The order of the low levels of Li₂⁴⁺ beside two charges −1/2 (60° rhombus, R = 0.8 bohr)

Two electrons move in the continuum around fixed point charges: X(1), Li(1), X(2) and Li(2) go round a rhombus of side R, whose angle at X(1) is 60°, where R = 0.8. In atomic units Ĥ = h₁ + h₂ + 1/r₁₂, with h = −∇²/2 + (1/2)/r_X(1) − 3/r_Li(1) + (1/2)/r_X(2) − 3/r_Li(2). Energies omit the Coulomb energy among the centres, −4·(3/2)/0.8 + 9/0.8 + (1/4)/1.386 ≈ 3.930. The point group is D2h, with X(1) at (0.69, 0, 0), Li(1) at (0, 0.40, 0), X(2) at (−0.69, 0, 0) and Li(2) at (0, −0.40, 0). Levels are numbered 1¹Ag, 2¹Ag, … in each sector. How much of their order can be proved?

Bounds are rounded outwards (lower ones down, upper ones up). Gaps come from the printed numbers.

The states of h below −0.63 are counted by the eigenvalues above 1 of its Birman–Schwinger kernel. Expanding that in 2024 Sturmians, with a bound on the rest, shows that eigenvalue number 31 is at most 0.959, so there are only 30: 8×ag + 5×b₂u + 5×b₁u + 5×b₃u + 2×b₃g + 2×b₁g + 2×b₂g + au. Gaussian orbitals |i⟩ approximate those, and b₂u + b₃g + 2×ag + b₁g + b₁u + b₃u more allow for correlation. Bounds on their residuals prove h ≥ Σ eᵢ|i⟩⟨i| − 0.63(1 − P), where P projects on all 37. These are the main ones used below, with their radius about the centre of |charge|, their mean inverse distance from each kind of centre (which shows where they sit) and their e:

orbital | √⟨r²⟩ | ⟨1/r_X(1)⟩ | ⟨1/r_Li(1)⟩ | e
1ag | 0.579 | 1.29 | 2.31 | −7.816
1b₂u | 0.770 | 1.10 | 2.14 | −5.087
1b₁u | 1.24 | 0.87 | 1.00 | −2.805
1b₃u | 1.33 | 1.05 | 0.95 | −2.554
2ag | 1.7 | 0.69 | 0.80 | −2.365
2b₂u | 2.2 | 0.54 | 0.69 | −1.741
3ag | 2.0 | 0.60 | 0.66 | −1.523

Without repulsion a configuration has its bare energy, the sum of its e. A state with an electron outside P is only known to lie above −7.816 − 0.63 = −8.446, a ceiling on every bound from these orbitals. Bazley's projection restores part of the repulsion: by Cauchy–Schwarz, 1/r₁₂ is at least the operator that is (Q r₁₂ Q)⁻¹ on a set Q of configurations and 0 elsewhere, so that replacement lowers every level. Here Q holds all 1369 products, and the true Ĥ in the same space gives upper bounds (62 s). Each gap is relative to the level's distance below the one-electron ion at −7.814.

level | leading configuration (uncertified) | its bare energy | lower | upper | gap
1¹Ag | (1ag)² 98% | −7.816 − 7.816 = −15.632 | −14.061 | −13.954 | 1.7%
1³B₂u | 1ag 1b₂u over 99% | −7.816 − 5.087 = −12.903 | −11.867 | −11.843 | 0.60%
1¹B₂u | 1ag 1b₂u 96% | −7.816 − 5.087 = −12.903 | −11.199 | −11.027 | 5.4%
1³B₁u | 1ag 1b₁u 97% | −7.816 − 2.805 = −10.621 | −9.784 | −9.762 | 1.1%
1¹B₁u | 1ag 1b₁u 94% | −7.816 − 2.805 = −10.621 | −9.685 | −9.632 | 2.9%
1³B₃u | 1ag 1b₃u 96% | −7.816 − 2.554 = −10.370 | −9.579 | −9.555 | 1.4%
1³Ag | 1ag 2ag 97% | −7.816 − 2.365 = −10.181 | −9.538 | −9.525 | 0.76%
1¹B₃u | 1ag 1b₃u 93% | −7.816 − 2.554 = −10.370 | −9.503 | −9.457 | 2.8%
2¹Ag | 1ag 2ag 94% | −7.816 − 2.365 = −10.181 | −9.471 | −9.436 | 2.2%
2³B₂u | 1ag 2b₂u 95% | −7.816 − 1.741 = −9.557 | −9.035 | −9.015 | 1.7%
2¹B₂u | 1ag 2b₂u 89% | −7.816 − 1.741 = −9.557 | −8.994 | −8.948 | 4.1%
3¹Ag | (1b₂u)² 52% | −5.087 − 5.087 = −10.174 | −8.934 | −8.856 | 7.5%
2³Ag | 1ag 3ag 90% | −7.816 − 1.523 = −9.339 | −8.791 | −8.766 | 2.6%

The same calculation puts every other level at −8.765 or above, so exactly 7·1 + 6·3 = 25 states lie lower, counting each level's spin and spatial degeneracy. The proved order is 1¹Ag < 1³B₂u < 1¹B₂u < 1³B₁u < 1¹B₁u < 1³B₃u < 1³Ag < {1¹B₃u, 2¹Ag} < 2³B₂u < 2¹B₂u < 3¹Ag < 2³Ag, with overlapping enclosures in braces. Repulsion puts 2¹B₂u below 3¹Ag, although 1ag 2b₂u starts 0.617 above (1b₂u)².

Separate Temple–Lehmann bounds with correlated Gaussians narrow 1¹Ag to [−13.96147316, −13.96146357], 1³B₂u to [−11.8453260, −11.8453116], 1¹B₂u to [−11.0458880, −11.0458456] and 2³B₂u to [−9.0244, −9.0233].

Where one configuration makes up at least half of both a triplet and a singlet of the same symmetry, the best of these enclosures test Hund's rule. The means are those of the pure configuration in each spin:

configuration | levels | ⟨r₁₂⟩ | ⟨1/r₁₂⟩ | singlet − triplet | lower level
1ag 1b₂u | 1³B₂u, 1¹B₂u | 1.06, 0.682 | 1.08, 2.02 | [0.7994236, 0.7994804] | triplet
1ag 1b₁u | 1³B₁u, 1¹B₁u | 1.31, 1.20 | 0.899, 1.09 | [0.077, 0.152] | triplet
1ag 1b₃u | 1³B₃u, 1¹B₃u | 1.38, 1.28 | 0.860, 1.02 | [0.052, 0.122] | triplet
1ag 2ag | 1³Ag, 2¹Ag | 1.70, 1.67 | 0.684, 0.810 | [0.054, 0.102] | triplet
1ag 2b₂u | 2³B₂u, 2¹B₂u | 2.11, 2.10 | 0.569, 0.645 | [0.0293, 0.0764] | triplet